The one-dimensional soft-Coulomb model of [H–Be–H]³⁺

Three electrons on a continuous line repel by w(r) = 1/√(r² + 1), in atomic units. Fixed nuclei of charges 1, 4 and 1 at x = −3, 1 and 3 attract each with v(x) = −1/√((x + 3)² + 1) − 4/√((x − 1)² + 1) − 1/√((x − 3)² + 1). E is the lowest doublet, and E′ the lowest quartet. Nuclear repulsion is not included.

Bounds, including those on v and orbital energies, are rounded outwards (lower ones down, upper ones up). Gaps come from the printed numbers.

Cutting the line at ±10 with Neumann conditions can only lower E, and v ≥ −0.660 outside. With one, two or three electrons out there, their repulsion dropped and the rest bounded as below, the energy is at least −7.081 − 0.660 = −7.741, −3.937 − 2 × 0.660 = −5.257 or −3 × 0.660 = −1.980. So a lower bound for |x| < 10 holds on the whole line, up to −7.741.

At the nuclei, v(−3) = −1 − 4/√17 − 1/√37 = −2.135, v(1) = −1/√17 − 4 − 1/√5 = −4.690 and v(3) = −1/√37 − 4/√5 − 1 = −2.953. Inside the cuts, orbitals 1 to 7 have energies of at least −3.937, −2.827, −2.199, −1.837, −1.478, −1.152, −0.921. Dropping w gives E ≥ −2 × 3.937 − 2.827 = −10.701.

A preliminary trial state gives E ≤ −8.77. Bazley's inequality w ≥ P[P(w + c)⁻¹P]⁻¹P − c holds for any projection P and shift c > 0. If P keeps the orbital products with energy under the cutoff −8.77 + 3c, all others stay at or above −8.77, and a finite matrix gives the bound. Projected singly, the pairs in the orbitals (1,1,2), even or odd under exchange, would trade means for harmonic means:
pair | number | ⟨w⟩ | 1/⟨1/(w + 0.15)⟩ − 0.15
(1,1) even | 1 | 0.807 | 0.769
(1,2) odd | 1.5 | 0.645 − 0.090 ≈ 0.555 | 0.517
(1,2) even | 0.5 | 0.645 + 0.090 ≈ 0.735 | 0.679
First order is about −10.701 + 0.807 + 1.5 × 0.555 + 0.5 × 0.735 ≈ −8.694. The cutoff −8.32 keeps 15 doublets and gives −8.800. The best trial state's main configurations in the first eight orbitals have these uncertified weights.
orbitals | energy | in that matrix's lowest state | in the best trial state
(1,1,2) | −2 × 3.937 − 2.827 = −10.701 | 0.9251 | 0.9174
(1,1,4) | −2 × 3.937 − 1.837 = −9.711 | 0.0518 | 0.0541
(1,2,3) | −3.937 − 2.827 − 2.199 = −8.963 | 0.0164 | 0.0195
(1,1,5) | −2 × 3.937 − 1.478 = −9.352 | 0.0057 | 0.0066
(1,2,4) | −3.937 − 2.827 − 1.837 = −8.601 | 0.0004 | 0.0004
(1,1,7) | −2 × 3.937 − 0.921 = −8.795 | 0.0003 | 0.0004
(1,2,5) | −3.937 − 2.827 − 1.478 = −8.242 | left out | 0.0004
all others | – | 0.0003 | 0.0012

Rayleigh–Ritz with walls at ±10 gives upper bounds, and gaps are relative to w's effect, 1.92.
c | cutoff | Neumann states | lower | upper | gap | time
0.15 | −8.32 | 15 | −8.800 | −8.774 | 1.4% | 40 ms
0.5 | −7.27 | 40 | −8.7861 | −8.7770 | 0.47% | 40 ms
1 | −5.77 | 129 | −8.7806 | −8.7781 | 0.13% | 50 ms
2 | −2.77 | 697 | −8.77898 | −8.77860 | 0.020% | 0.27 s
So −8.77898 ≤ E ≤ −8.77860. Removing electrons in turn (the least spin is lowest, by Lieb–Mattis) leaves [H–Be–H]⁴⁺ in [−7.08021, −7.08020], costing 1.69839 to 1.69878, then [H–Be–H]⁵⁺ in [−3.93664, −3.93663], costing 3.14356 to 3.14358.

The same method encloses the other state.
state | bound without w (inside the cuts) | main orbitals and weight | lower | upper | minus E
lowest quartet | −8.963 | (1,2,3), 77% | −7.663392 | −7.663335 | [1.115208, 1.115645]

Moving the three nuclei gives:
spacings | nuclear repulsion | that plus E | E′ − E
3, 1 | 4w(1) + 4w(3) + w(4) = 4.3359 | [−5.24240, −5.24198] | [1.32243, 1.32322]
3.5, 1.5 | 4w(1.5) + 4w(3.5) + w(5) = 3.5138 | [−5.63902, −5.63862] | [1.19265, 1.19334]
4, 2 | 4w(2) + 4w(4) + w(6) = 2.923396 | [−5.85559, −5.85520] | [1.115208, 1.115645]
4.5, 2.5 | 4w(2.5) + 4w(4.5) + w(7) = 2.4947 | [−5.97393, −5.97311] | [1.08139, 1.08245]
5.5, 3.5 | 4w(3.5) + 4w(5.5) + w(9) = 1.9249 | [−6.07531, −6.07451] | [1.05971, 1.06108]
The total falls at each step outwards.